Closed-form bounds for a C₁₁H₁₁ radical with one square in the Hubbard model

The molecule is C₁₁H₁₁, with the SMILES [CH2]C=C1C=C(C=C)C1=CC=C. Its 11 carbons, numbered in that order, have one π orbital each, and the 11 bonds are 1–2–…–7, 8–9–10–11, 3–8 and 5–8. The Hamiltonian is H = −t Σ hᵢⱼ + U Σ nᵢ↑nᵢ↓, where hᵢⱼ = Σσ (c†ᵢσ cⱼσ + h.c.) hops along a bond. Here t = 1 and U = 6, so energies are in units of t.

We bracket E₀, the lowest energy of this finite lattice model with 11 π electrons, from the bond graph and its spectrum. Working figures are rounded, while bounds come from interval arithmetic.

Bounds are rounded outwards (lower ones down, upper ones up), and working figures to the nearest. Gaps and percentages come from the printed bounds.

The graph is bipartite, with the six atoms 1, 3, 5, 7, 9 and 11 on one sublattice and five on the other, so by Lieb's theorem the ground state has spin 1/2. Its adjacency matrix A has one zero eigenvalue, and the others are ±x, where y = x² solves y⁵ − 11y⁴ + 39y³ − 56y² + 30y − 4 = 0. So x = 2.4023, 1.4977, 1.4142, 0.8890 and 0.4421. Dropping the repulsion gives E₀ ≥ −2Σx ≥ −13.291.

Langer and Mattis's bound splits H − 16.5 by spin, into two copies of Tσ + 1.5Σsᵢ(nᵢσ − ½), where Tσ is one spin's hopping and sᵢ = 2nᵢ,−σ − 1 = ±1 is conserved. With s the diagonal matrix of those signs, each is at least −½tr√(A² + 2.25 − 1.5(As + sA)). Changing sign on one sublattice reverses only the last term, so by concavity it can be dropped:
E₀ ≥ 16.5 − tr√(A² + 2.25) ≈ 16.5 − 2(2.8321 + 2.1197 + 2.0615 + 1.7437 + 1.5638) − 1.5 = −5.6416, and the certified bound is E₀ ≥ −5.642.

Counting closed walks avoids the eigenvalues. From tr A² = 22, Jensen's inequality gives E₀ ≥ 16.5 − 11√(2 + 2.25) ≥ −6.178. The graph has 11 bonds, 14 two-bond paths, 19 three-bond paths, three three-armed stars, one 4-cycle and three tailed 4-cycles, so tr A⁴ = 2×11 + 4×14 + 8×1 = 86 and tr A⁶ = 2×11 + 12×14 + 6×19 + 12×3 + 48×1 + 12×3 = 424. The Gauss rule with these moments of y = x² has nodes at the roots of 11y² − 66y + 46, 0.805 and 5.195, with weights 8.006 and 2.994. It can only overestimate √(y + 2.25), whose fourth derivative is negative, so E₀ ≥ −5.663, which recovers 96% of the 0.536 that Jensen lost.

For upper bounds, let the two spins fill the negative levels of −A with opposite staggered potentials ±Δ. At Δ = 2.7, with ω = √(x² + Δ²), each eigenvalue ±x contributes −x²/ω to the hopping energy and Δ/ω to the total staggered moment.

x | eigenvalues | ω | x²/ω | Δ/ω
2.4023 | 2 | 3.6140 | 1.5969 | 0.7471
1.4977 | 2 | 3.0876 | 0.7265 | 0.8745
1.4142 | 2 | 3.0479 | 0.6562 | 0.8859
0.8890 | 2 | 2.8426 | 0.2780 | 0.9498
0.4421 | 2 | 2.7360 | 0.0714 | 0.9868
0.0000 | 1 | 2.7000 | 0.0000 | 1.0000

The hopping energy is −6.6580, and the moment per atom is m = 0.89893. Each atom's double occupancy is (1 − mᵢ²)/4, and uneven moments only lower the total, so this spin-density wave's repulsion is at most 16.5(1 − m²) ≈ 3.1668, and E₀ ≤ −3.491. A self-consistent unrestricted determinant reaches −3.508, with |n↑ − n↓| = 0.94 (1, 7, 11), 0.90 (4), 0.89 (2, 6, 9, 10) and 0.85 (3, 5, 8) on the atoms in brackets.

A product of singlets puts the two-electron ground state on 2–3, 4–5, 6–7, 8–9 and 10–11 (3 − √13 = −0.6056 each), and leaves one electron on atom 1. The other six bonds average to zero, so E₀ ≤ −3.027.

With the unrestricted determinant, −5.642 ≤ E₀ ≤ −3.508, a gap of 61% of that state's binding energy from separate atoms. Redoing the closed-form constructions at other U gives:

U | E₀ ≥ | ≤ spin-density wave | ≤ product of singlets | gap to the best of these
0.5 | −12.121 | −11.928 | −8.827 | 1.6%
1 | −11.103 | −10.582 | −7.807 | 4.9%
2 | −9.441 | −8.073 | −6.180 | 17%
4 | −7.133 | −4.967 | −4.142 | 44%
8 | −4.622 | −2.672 | −2.360 | 73%
16 | −2.604 | −1.364 | −1.231 | 91%